Barta bounds for the 1sσ level of NC¹²⁺ at R = 0.3

An electron in ℝ³ has H = −½Δ − 7/r_A − 6/r_B in atomic units, with A and B fixed 0.3 apart. With ξ = (r_A+r_B)/0.3 and η = (r_B−r_A)/0.3, 1sσ is f(ξ)g(η), where f has no node and g has no node. We enclose its energy E without any integral.

Bounds are rounded outwards (lower ones down, upper ones up). Gaps come from the printed bounds.

The atomic ψ = exp(−7r_A) has Hψ/ψ = −49/2 − 6/r_B, which has no floor. With both cusps, exp(−7r_A − 6r_B) has Hψ/ψ = −85/2 − 42cos θ, where AB subtends θ at the electron, so −169/2 ≤ E ≤ −1/2.

For E = −(200/9)p², 2r_Ar_B(H−E) acts on fg as the sum of
X = −(ξ²−1)∂² − 2ξ∂ + p²(ξ²−1) − 3.9ξ and Y = −(1−η²)∂² + 2η∂ + p²(1−η²) − 0.3η.
X's lowest eigenvalue α and Y's lowest β grow with p and cancel at 1sσ, so α + β ≥ 0 at some p proves E ≥ −(200/9)p². By Barta's inequality they lie within the ranges of Xf/f and Yg/g for positive trial functions.

From below, take p = 1.475, t = (ξ−1)/(ξ+1) in [0,1), and f = (ξ+1)^(0.33) e^(−1.475ξ)h(t). Then Xf/f has the term (2.95×1.33 − 3.9)ξ ≥ 0.0235, and the rest is −1.3035 − 0.1089t − [t(1−t)²h″ + (1 − 7.24t + 0.34t²)h′]/h. Put h = exp(∫v dt) with v = 0.02. That makes the rest
−1.3235 + 0.0355t − 0.006t² − 0.0004t³,
which runs from −1.3235 at t = 0 to −1.2944 at 1. Adding the ξ term's 0.0235, α ≥ −1.300.
Put g = exp(∫v dη) with v = 0.2 + 0.73η − 0.1η². Then Yg/g = 2.1756 − 0.3η − 2.1756η² − (1−η²)(0.77 + 0.092η + 0.4929η² − 0.146η³ + 0.01η⁴) + 2η(0.2 + 0.73η − 0.1η²)
= 1.4056 + 0.008η − 0.4385η² + 0.038η³ + 0.4829η⁴ − 0.146η⁵ + 0.01η⁶,
whose turning and end values are 1.5600 at η = −1, 1.3082 at −0.63, 1.4057 at 0.01, 1.3009 at 0.74 and 1.3600 at 1. So β ≥ 1.300, α + β ≥ 0, and E ≥ −(200/9)(1.475)² ≥ −48.35. Here and below, coefficients are shown rounded, but each step and value uses the exact ones.

From above, take p = 1.44, and f = (ξ+1)^(0.35) e^(−1.44ξ)h(t). Then Xf/f has the term (2.88×1.35 − 3.9)ξ ≤ −0.012, and the rest is −1.358 − 0.123t − [t(1−t)²h″ + (1 − 7.06t + 0.3t²)h′]/h. Put h = exp(∫v dt) with v = 0.02. That makes the rest
−1.378 + 0.018t − 0.005t² − 0.0004t³,
which runs from −1.378 at t = 0 to −1.365 at 1. Adding the ξ term's −0.012, α ≤ −1.37.
Put g = exp(∫v dη) with v = 0.28 + 0.67η − 0.13η². Then Yg/g = 2.074 − 0.3η − 2.074η² − (1−η²)(0.748 + 0.115η + 0.376η² − 0.174η³ + 0.017η⁴) + 2η(0.28 + 0.67η − 0.13η²)
= 1.325 + 0.145η − 0.361η² + 0.029η³ + 0.359η⁴ − 0.174η⁵ + 0.017η⁶,
whose turning and end values are 1.340 at η = −1, 1.154 at −0.69, 1.341 at 0.23, 1.318 at 0.74 and 1.340 at 1. So β ≤ 1.35, α + β ≤ −0.02, and E ≤ −(200/9)(1.44)² ≤ −46.0.

At p = 1.475, α's floor −1.300 becomes −1.39 without the coefficient 0.02. At p = 1.475, β's floor 1.300 becomes 0.96 without the coefficient 0.2, −0.10 without the coefficient 0.73 and 1.25 without the coefficient −0.1. Without (ξ+1)^(0.33), Xf/f would fall like −0.95ξ and give no bound.

Tuning p and the polynomials in the two exponents, of the listed degrees in t and η, gives these bounds on E. It starts from a fit to the finite-difference results below. The slack is how far the floors lie under α and β at the true p.
degrees | lower | upper | gap/(−E) | slack under α, β | time
0, 0 | −95.6 | −38.5 | 120% | 0.1, 2 | 3 ms
0, 1 | −84.6 | −41.7 | 90% | 0.1, 1 | 30 ms
1, 2 | −48.7 | −46.2 | 5.3% | 0.0006, 0.08 | 60 ms
1, 3 | −48.1 | −46.7 | 3.0% | 0.0006, 0.05 | 60 ms
2, 4 | −47.60 | −47.33 | 0.57% | 1×10⁻⁵, 0.01 | 60 ms
3, 6 | −47.465 | −47.440 | 0.053% | <10⁻⁶, 0.0008 | 60 ms
4, 8 | −47.4539 | −47.4519 | 0.0042% | <10⁻⁶, 7×10⁻⁵ | 80 ms

Finite differences, uncertified, give E ≈ −47.4529 and α = −β ≈ −1.328. At degree 3, the best Yg/g touches its floor at −0.63 (weight 0.45) and 0.71 (weight 0.55), the weights being the Lagrange multipliers of the search for the highest floor. As a distribution these have ⟨η⟩ = 0.11 and ⟨η²⟩ = 0.46, against the true 0.16 and 0.41.